Bounds on the spin states of a linear bridge between two e_g² ions

The cluster has five orbitals and six electrons, with model parameters in eV:
- ion A: orbitals z² and x²−y² at ε = −1.8, with z² raised by 0.3; U = 4, J = 0.6
- ligand L: orbital z at ε = 0; no interaction
- ion B: orbitals z² and x²−y² at ε = −1.8; U = 4, J = 0.6
Each atom has Σ εᵢnᵢ + U Σ nᵢ↑nᵢ↓, plus Kanamori's (U − 5J/2)nᵢnⱼ − 2J Sᵢ·Sⱼ + J(c†ᵢ↑c†ᵢ↓cⱼ↓cⱼ↑ + h.c.) for each pair of its orbitals. The hopping −t Σσ (c†ᵢσ cⱼσ + h.c.) has t = 0.6 for A(z²)–L(z) and B(z²)–L(z).

E(S) is this finite model's lowest energy with total spin S, measured from −2.5 eV, the rounded minimum without hopping. Which spin is lowest, and how much of the Hilbert space does a proof need?

Bounds are rounded outwards (lower ones down, upper ones up, after a tiny safety margin that can shift even round values). Unless stated otherwise, differences and percentages come from the printed numbers, and those marked ≤ are rounded up.

Write n(s) for an atom with n electrons and spin s. The atomic multiplets used below are
- A: 1(1/2) at −1.8; 2(1) at −1.1; 2(0) at 0.1; 3(1/2) at 4.2
- L: 0 for any filling
- B: 1(1/2) at −1.8; 2(1) at −1.4; 2(0) at −0.2; 3(1/2) at 3.6

Sort the states of spin S into classes by the multiplet on each atom. If a state's parts have lengths xₖ, then ⟨H⟩ ≥ Σ fₖxₖ² − 2Σ τₖₗxₖxₗ, where fₖ is class k's atomic energy and τₖₗ, for l < k, is the norm of the hopping between two classes. So this comparison matrix's lowest eigenvalue bounds E(S) from below. H also conserves the parity of the electron count in each of {A(z²), L(z), B(z²)}, A(x²−y²) and B(x²−y²), so each parity sector can have its own matrix, and E(S) is at least the least of their bounds. Numerically a lowest state lies in (even, odd, odd) for S = 0, 1 and 2. There the matrix has nine classes for S = 0, 10 classes for S = 1 and three classes for S = 2.

class | A L B | f | τ to earlier rows, S = 0 | τ to earlier rows, S = 1 | τ to earlier rows, S = 2 | x² at the bound, S = 0 | true weight
1 | 2(1) 2(0) 2(1) | 0 | – | – | – | 0.972 | 0.972
2 | 2(0) 2(0) 2(1) | 1.2 | no such state | – | no such state | – | –
3 | 2(1) 2(0) 2(0) | 1.2 | no such state | – | no such state | – | –
4 | 2(0) 2(0) 2(0) | 2.4 | – | no such state | no such state | <10⁻⁵ | <10⁻⁵
5 | 1(1/2) 2(0) 3(1/2) | 4.3 | – | – | no such state | 0.0004 | 0.0004
6 | 3(1/2) 2(0) 1(1/2) | 4.9 | – | – | no such state | 0.0003 | 0.0003
7 | 2(1) 1(1/2) 3(1/2) | 5 | 0.600 to 1, 0.735 to 5 | 0.600 to 1, 0.600 to 3, 0.735 to 5 | 0.600 to 1 | 0.014 | 0.014
8 | 3(1/2) 1(1/2) 2(1) | 5.3 | 0.600 to 1, 0.735 to 6 | 0.600 to 1, 0.600 to 2, 0.735 to 6 | 0.600 to 1 | 0.013 | 0.013
9 | 2(0) 1(1/2) 3(1/2) | 6.2 | 0.600 to 4, 0.424 to 5 | 0.600 to 2, 0.424 to 5 | no such state | <10⁻⁵ | <10⁻⁵
10 | 3(1/2) 1(1/2) 2(0) | 6.5 | 0.600 to 4, 0.424 to 6 | 0.600 to 3, 0.424 to 6 | no such state | <10⁻⁵ | <10⁻⁵
11 | 3(1/2) 0(0) 3(1/2) | 10.3 | 0.735 to 7, 0.735 to 8, 0.424 to 9, 0.424 to 10 | 0.735 to 7, 0.735 to 8, 0.424 to 9, 0.424 to 10 | no such state | 0.0003 | 0.0003

With their entries unrounded, the matrices' lowest eigenvalues are at least −0.14210, −0.15043 and −0.13632. Next, keep all states below a cut in f. Alone they give an upper bound. Keeping their coupling to the rest, whose own block is replaced by floors from its comparison matrix, gives a lower bound. For S = 0 the cuts keep 1, 5, 22 and 34 of 50 states. The last row is a verified diagonalization, and the others took 0.2 s in all.

method | E(0) | E(1) | E(2)
classes by charge alone | ≥ −0.2913 | ≥ −0.2915 | ≥ −0.1401
classes by multiplet | ≥ −0.1422 | ≥ −0.1540 | ≥ −0.1364
classes by multiplet and parity | ≥ −0.1421 | ≥ −0.1505 | ≥ −0.1364
cut at 1 eV | [−0.143, 0.001] | [−0.151, 0.001] | [−0.137, 0.001]
cut at 3 eV | [−0.143, 0.001] | [−0.151, 0.001] | [−0.137, 0.001]
cut at 6 eV | [−0.1421, −0.1392] | [−0.1403, −0.1382] | [−0.1364, −0.1363]
cut at 10 eV | [−0.1421, −0.1392] | [−0.1402, −0.1382] | [−0.1364, −0.1363]
all states | [−0.14210, −0.14209] | [−0.14019, −0.14018] | [−0.13632, −0.13631]

For S = 0 the multiplet bound in the sector shown is tight to 10⁻⁶ eV before rounding. The ground state is a singlet, and the triplet is 1.90 to 1.92 meV higher. Given its upper bound, the rows down to the cut at 6 eV already exclude the other spins shown. Comparing the bounds by multiplet and parity with each other would wrongly favour S = 1. Successive intervals from S = 0 are in the ratio 1 : 2.03, where a Heisenberg coupling gives 1 : 2 and pure double exchange gives equal ones.

With every hopping scaled, the bound by multiplet and parity and a numerical eigenvector give these brackets.

factor | E(0) | E(1) | E(2) | width/|E(0)|
0.25 | [−0.00876, −0.00875] | [−0.00879, −0.00874] | [−0.00874, −0.00873] | ≤0.12%
0.5 | [−0.03513, −0.03512] | [−0.03564, −0.03499] | [−0.03475, −0.03474] | ≤0.03%
1.5 | [−0.32525, −0.32524] | [−0.367, −0.316] | [−0.29761, −0.29760] | ≤0.01%
2 | [−0.59004, −0.59003] | [−0.711, −0.565] | [−0.50926, −0.50925] | ≤0.01%